Partition function of an Ising ferromagnet on a preferential-attachment graph

Spins σ = ±1 on sites a to l have H = −ΣJσσ′ over 20 bonds.
J = 1: af, ag, ah, ai, al, bd, de, ef, eh, ij
J = 2: ad, aj, cl, ik
J = 3: ac, ae, bc, bk, eg, ei
Bound ln Z at kT = 4.

Bounds are rounded outwards (lower ones down, upper ones up), and the gaps between them come from the printed numbers.

As a trial state, keep only the tree ac, ad, ae, aj, bc, bk, cl, ef, eg, eh, ei. Correlations multiply along it, with t₁ = tanh(1/4) = 0.2449, t₂ = tanh(1/2) = 0.4621 and t₃ = tanh(3/4) = 0.6351, so the other bonds' J⟨σσ⟩ are: af via e, t₁t₃; ag via e, t₃²; ah via e, t₁t₃; ai via e, t₃²; al via c, t₂t₃; bd via ca, t₂t₃²; de via a, t₂t₃; ij via ea, t₂t₃²; ik via eacb, 2t₃⁵. Gibbs–Bogoliubov adds (2t₁t₃ + 2t₂t₃ + 2t₃² + 2t₂t₃² + 2t₃⁵)/T to 12 ln 2 + 6 ln cosh(3/4) + 3 ln cosh(1/2) + 2 ln cosh(1/4), so ln Z ≥ 10.860. Retuning the tree's correlations gives 11.248, with ae moving most, to 0.96.

If a random tree contains each bond with probability ρ, then H is the mean of tree models with couplings J/ρ, and convexity bounds ln Z from above. With the two trees
ac, ae, af, ag, ah, aj, bc, bk, cl, de, ik
ad, ai, al, bc, bd, bk, ef, eg, eh, ei, ij
equally likely, ln Z ≤ 12 ln 2 + 2 ln cosh(3/2) + 2 ln cosh(1) + 5 ln cosh(1/2) + 2 ln cosh(3/4) ≤ 12.014. Weighting all spanning trees by Π|J| makes ρ = |J| times the effective resistance: it runs from about 0.23 on ai to about 0.78 on eg. The unrounded values give 11.885.

Any n sites can hold Σρ ≤ n − 1, and within that limit the best ρ evens out |J|/ρ. Taking the densest part each time, and then contracting it, gives the bonds among a, b, c, d, e, g, i, k, with Σ|J| = 26 for seven tree bonds; then aj, al, cl, ij, with Σ|J| = 6 for two tree bonds; then af, ah, ef, eh, with Σ|J| = 4 for two tree bonds. So ln Z ≤ 12 ln 2 + 7 ln cosh(13/14) + 2 ln cosh(3/4) + 2 ln cosh(1/2) ≤ 11.738, whatever the signs.

Splitting Z by the relative signs of some spins merges them into one, which feels the sum of their fields. Each line bounds one branch's ln Z with its own best ρ, after any constant ΣJσσ′/T among the merged spins.
a = e: field 3c + 3d + 2f + 4g + 2h + 4i + 2j + l; 3/4 + 11 ln 2 + 2 ln cosh(1) + 4 ln cosh(15/16) + 2 ln cosh(3/4) + 2 ln cosh(1/2) ≤ 11.5471
a = −e: field 3c + d − 2g − 2i + 2j + l; −3/4 + 11 ln 2 + 4 ln cosh(13/16) + 2 ln cosh(3/4) + 2 ln cosh(1/2) ≤ 8.8278
a = e = b: field 6c + 4d + 2f + 4g + 2h + 4i + 2j + 3k + l; 3/4 + 10 ln 2 + ln cosh(3/2) + 2 ln cosh(9/8) + 2 ln cosh(1) + 2 ln cosh(3/4) + 2 ln cosh(1/2) ≤ 11.2254
a = e = −b: field 2d + 2f + 4g + 2h + 4i + 2j − 3k + l; 3/4 + 10 ln 2 + 2 ln cosh(9/8) + ln cosh(1) + ln cosh(3/4) + 4 ln cosh(1/2) + ln cosh(1/4) ≤ 9.9491
a = −e = b: field 6c + 2d − 2g − 2i + 2j + 3k + l; −3/4 + 10 ln 2 + ln cosh(3/2) + 2 ln cosh(7/8) + 2 ln cosh(3/4) + 2 ln cosh(1/2) ≤ 8.4779
a = −e = −b: field −2g − 2i + 2j − 3k + l; −3/4 + 10 ln 2 + 2 ln cosh(7/8) + ln cosh(3/4) + 2 ln cosh(1/2) + ln cosh(1/4) ≤ 7.3951
The table sums Z over these branches and those of further splits, giving each its own retuned tree for the lower bound. The spins are picked greedily for the upper bound, in an untimed search. Gaps are relative to ln Z − 12 ln 2, which by enumeration is 3.045.
spins merged | ln Z ≥ | ln Z ≤ | gap | time
ae | 11.277 | 11.611 | 11% | 0.1 s
aeb | 11.337 | 11.537 | 6.6% | 0.2 s
aebi | 11.360 | 11.371 | 0.36% | 0.1 s
aebic | 11.362 | 11.363 | 0.033% | 0.06 s

Of seven rings of 3 bonds, none is frustrated; of twelve rings of 4 bonds, none is frustrated. Enumeration gives the levels −36 (×2), −32 (×4), −30 (×4), −28 (×6), … and ln Z = 11.363. Bethe's choice ρ = 1 gives 10.657, which the bounds already show to be too low. At other temperatures, without branching, ln Z is bounded as follows.
T | tree ≥ | exact | reweighted ≤
16 | 8.46 | 8.48 | 8.56
8 | 8.93 | 9.02 | 9.25
2 | 19.09 | 19.10 | 19.22
1 | 36.73 | 36.74 | 36.74